A ground-state bootstrap for a spin-½ chain with XXZ, XZ and Z terms

Each site n ∈ ℤ has a spin ½, with Pauli matrices Xₙ, Yₙ, Zₙ, and

H = Σₙ [−XₙXₙ₊₁Zₙ₊₂ + 0.5 XₙZₙ₊₁ + Zₙ].

Without a trial state, bound ⟨XₙXₙ₊₁⟩ and the energy per site, e, in every translation-invariant ground state.

Bounds are rounded outwards (lower ones down, upper ones up). Widths and percentages come from the printed bounds.

A ground state is stationary and no local operator A can lower its energy, so ⟨[H, A]⟩ = 0 and ⟨A†[H, A]⟩ ≥ 0. Here

[H, Xₙ] = 2i(Yₙ + 0.5Xₙ₋₁Yₙ − Xₙ₋₂Xₙ₋₁Yₙ),
[H, Yₙ] = 2i(−Xₙ − 0.5Xₙ₋₁Xₙ + 0.5ZₙZₙ₊₁ + Xₙ₋₂Xₙ₋₁Xₙ − Xₙ₋₁ZₙZₙ₊₁ − ZₙXₙ₊₁Zₙ₊₂),
[H, Zₙ] = 2i(−0.5YₙZₙ₊₁ + Xₙ₋₁YₙZₙ₊₁ + YₙXₙ₊₁Zₙ₊₂).

A semidefinite program over locally translation-invariant density matrices on four spins gives only ⟨XₙXₙ₊₁⟩ ≥ −1. Each line adds one equation, or the real part of one inequality, rescaled and with its strings translated to the origin. It was picked for its gain and brevity, from up to 12 violated ones tried at that step. Its value at the previous optimum and the program's new bound follow.
- A = X₁ − iY₁: ⟨2X₁ + 4Z₁ − 4X₁X₂ + 3X₁Z₂ − 8X₁X₂Z₃⟩ ≤ −4 (was 4.00), and now ⟨XₙXₙ₊₁⟩ ≥ −0.607.
- A = Y₁X₂: ⟨2X₁X₂ − 2Y₁Y₂ + 2Z₁Z₃ + X₁X₂X₃ − 2X₁X₂X₃X₄⟩ = 0 (was −1.86), and now ⟨XₙXₙ₊₁⟩ ≥ −0.512.
- A = X₁ + 2Z₁X₂ − 2iZ₁Y₂: ⟨18Z₁ − 4X₁X₂ + 5X₁Z₂ − 4Y₁Y₂ + 4Z₁Z₃ − 2X₁X₂X₃ − 18X₁X₂Z₃ + 4X₁X₂X₃X₄⟩ ≤ −16 (was −13.08), and now ⟨XₙXₙ₊₁⟩ ≥ −0.482.
- A = Z₁Y₂X₃: ⟨Y₁Z₂Y₃ + Z₁X₂X₃ − Z₁Y₂Y₃ + Z₁Z₂Z₄⟩ = 0 (was 0.66), and now ⟨XₙXₙ₊₁⟩ ≥ −0.454.

Starting afresh from ⟨XₙXₙ₊₁⟩ ≤ 1:
- A = Z₁X₂ − iZ₁Y₂: ⟨4Z₁ + X₁Z₂ − 4X₁X₂Z₃⟩ ≤ −4 (was 0.00), and now ⟨XₙXₙ₊₁⟩ ≤ 0.078.
- A = Z₁Y₂: ⟨2Z₁X₂ − Z₁Z₂Z₃ + 2Z₁Z₂X₃Z₄⟩ = 0 (was −0.67), and now ⟨XₙXₙ₊₁⟩ ≤ 0.062.
- A = Z₁Y₂X₃: ⟨Y₁Z₂Y₃ + Z₁X₂X₃ − Z₁Y₂Y₃ + Z₁Z₂Z₄⟩ = 0 (was −0.54), and now ⟨XₙXₙ₊₁⟩ ≤ 0.042.
- A = Z₁Y₂X₄: ⟨2Z₁X₂X₄ − 2Z₁Y₂Y₄ − Z₁Y₂X₃Y₄ − Z₁Z₂Z₃X₄⟩ = 0 (was 1.02), and now ⟨XₙXₙ₊₁⟩ ≤ 0.032.

Starting afresh from e ≤ 1.267:
- A = 3X₁X₂ − iX₁Y₂: ⟨6X₁ + 40Z₁ − 12X₁X₂ + 21X₁Z₂ + 12Z₁Z₂ − 44X₁X₂Z₃ + 6X₁Z₂Z₃ − 12X₁X₂Z₃Z₄⟩ ≤ −12 (was 70.75), and now e ≤ 0.129.
- A = Z₁X₂ − iZ₁Y₂: ⟨4Z₁ + X₁Z₂ − 4X₁X₂Z₃⟩ ≤ −4 (was 0.56), and now e ≤ −0.922.
- A = Y₁Z₂: ⟨Z₁ − 4X₁Z₂ − X₁X₂Z₃ − Y₁Y₂Z₃ + 2X₁X₂X₃Z₄ + 2Y₁Y₂X₃Z₄⟩ = 0 (was −2.09), and now e ≤ −0.989.

The state may be averaged over complex conjugation and over the Pauli strings that commute with H, which settles many equations. With the remaining ones that fit the window (for single strings A within it), and the inequalities of all A on k adjacent spins, the bounds are as follows. Widths are those of e, relative to the estimate |e| ≈ 1.24804 from the trial state below.

spins | k | equations | ⟨XₙXₙ₊₁⟩ | e | width / |e| | time
3 | 1 | 1 | −0.603 to 0.880 | −1.394 to 0.001 | 112% | 0.06 s
4 | 2 | 8 | −0.386 to −0.017 | −1.267 to −1.031 | 19% | 0.1 s
5 | 3 | 36 | −0.315 to −0.301 | −1.248586 to −1.236 | 1.0% | 2 s
6 | 3 | 153 | −0.3121 to −0.3046 | −1.248586 to −1.2395 | 0.73% | 29 s

A matrix-product state of bond dimension 32 has ⟨XₙXₙ₊₁⟩ = −0.3115 and proves e ≤ −1.24804. On five spins:

conditions | ⟨XₙXₙ₊₁⟩
equations only | −0.479 to 0.855
equations, k = 1 | −0.413 to 0.715
equations, k = 2 | −0.359 to −0.150
equations, k = 3 | −0.315 to −0.301
e ≤ −1.24804 only | −0.330 to −0.292
equations, k = 3, e ≤ −1.24804 | −0.3122 to −0.3091

The interval from commutators, of width 0.014, is 2.7 times narrower than the one from the trial energy, of width 0.038. On five spins positivity alone gives e ≥ −1.248665, and commutators raise that to −1.248586, closing about 13% of its gap to −1.24804. Without a trial state, the best bounds are −0.3121 ≤ ⟨XₙXₙ₊₁⟩ ≤ −0.3046 and −1.248586 ≤ e ≤ −1.2395. They come from the first table's row for six spins. The programs' certificates are not printed.